An exciton in a square quantum well in a magnetic field

An electron and a hole with m_h/m_e = 1 lie between hard walls at z = 0 and 0.125. With p their relative momentum in the plane and r their distance, H = ½(p + A)² − 0.25∂²/∂z_e² − 0.25∂²/∂z_h² − 1/r, and A = 2.5(−y, x), in effective atomic units. In the continuum, enclose E, the lowest level with L_z = 0 that is even about the midplane, measured from 32π² + 2.5.

Bounds are rounded outwards (lower ones down, upper ones up), with the costs Δ rounded down, and θ and the lowest K up. Percentages come from the printed bounds, and the one after “at most” is rounded up.

With ρ the distance in the plane, 1/r ≤ 1/ρ, and dropping the diamagnetic term gives the two-dimensional level n = 1/2, E ≥ −2 − 2.5, the last term being B(L_z − 1)/2.

Subband n is sin(nπz/0.125). The next six pairs of electron and hole subbands of even parity, (2, 2), (1, 3), (3, 1), (3, 3), (2, 4) and (4, 2), cost 3, 4, 4, 8, 9 and 9 times 32π² more than the lowest, or at least Δ = 947, 1263, 1263, 2526, 2842 and 2842. Hydrogen's ground state and the diamagnetic inequality give ⟨1/r⟩ ≤ √(2⟨K⟩) for the whole kinetic energy K. The ratio of that bound to K's excess over the threshold falls as K grows. So in the higher subbands it is greatest at their lowest K, about 1266, where it's √2532/947 ≤ θ = 0.054. So 0.946Δ is left after the attraction. Let V(ρ) be the elements of 1/r from the lowest subband, with V₁ the diagonal one. Keeping that subband alone, the planar well of depth V₁ bounds E from above. Completing a square with each higher subband's remaining cost gives the deeper well W = V₁ + ΣV²/(0.946Δ), which bounds it from below. The table shows three of the V. Its W sums five, unrounded, and charges the rest of the variance to the sixth Δ.
ρ | 1/ρ | V₁ | V to (2, 2) | V to (1, 3) | V to (3, 1) | variance of 1/r | W | 1.06/ρ − 0.46 + 3.125ρ²
0.005 | 200 | 64.1 | 26 | −13 | −13 | 2600 | 65.8 | 212
0.009 | 111 | 50.6 | 17 | −9.1 | −9.1 | 870 | 51.2 | 117
0.02 | 50.0 | 33.4 | 7.8 | −4.3 | −4.3 | 130 | 33.5 | 52.5
0.03 | 33.3 | 25.7 | 4.5 | −2.5 | −2.5 | 38 | 25.7 | 34.9
0.05 | 20.0 | 17.5 | 1.8 | −1.0 | −1.0 | 5.9 | 17.5 | 20.7
0.09 | 11.1 | 10.5 | 0.50 | −0.29 | −0.29 | 0.42 | 10.5 | 11.3
0.2 | 5.00 | 4.94 | 0.058 | −0.034 | −0.034 | 0.0058 | 4.94 | 4.97
0.3 | 3.33 | 3.31 | 0.018 | −0.011 | −0.011 | 5.6e-4 | 3.31 | 3.35
0.6 | 1.67 | 1.66 | 0.0023 | −0.0014 | −0.0014 | 9.3e-6 | 1.66 | 2.43
1 | 1.00 | 0.999 | 5.1e-4 | −3.0e-4 | −3.0e-4 | 4.4e-7 | 0.999 | 3.73
The last column is proved to exceed W, so E ≥ −2.5 + 0.46 − 1.06²/(2·0.5²) ≥ −4.29. The mean squared separation along z is (1/64)·(1/6 − 1/π²) ≈ 0.001021, so far out V₁ ≈ 1/ρ − 5.11e-4/ρ³.

Fine staircases put V₁'s level between −3.33109 and −3.32792, so E ≤ −3.32792. All the V² add up to the variance of 1/r in the lowest subband, so W's sum can stop after a few terms, with the remainder charged to the next Δ:
terms | next Δ | lower | gap/binding | seconds
0 | 947 | −3.33511 | 0.22% | 0.4
1 | 1263 | −3.33439 | 0.19% | 0.4
2 | 1263 | −3.33439 | 0.19% | 0.4
3 | 2526 | −3.33355 | 0.17% | 0.4
5 | 2842 | −3.33347 | 0.17% | 0.5
So one subband misses at most 0.17% of the binding energy, which is taken at the upper bound. The staircases' own error is 57% of the last gap.

The one-subband state has ⟨ρ⟩ ≈ 0.400 and ⟨V₁⟩ ≈ 4.08, and ⟨V²⟩/Δ is 1.0/947 ≈ 0.0011 for (2, 2), 0.29/1263 ≈ 2.3e-4 for (1, 3), 0.29/1263 ≈ 2.3e-4 for (3, 1), 0.41/2526 ≈ 1.6e-4 for (3, 3) and 0.098/2842 ≈ 3.4e-5 for (2, 4) (uncertified).

Scaling the width, with each E measured from its own subband:
width | θ | lower | upper | gap/binding
0.0375 | 0.016 | −3.58250 | −3.58056 | 0.054%
0.075 | 0.032 | −3.46506 | −3.46175 | 0.096%
0.1 | 0.043 | −3.39634 | −3.39197 | 0.13%
0.125 | 0.054 | −3.33347 | −3.32792 | 0.17%
0.15 | 0.064 | −3.27548 | −3.26861 | 0.21%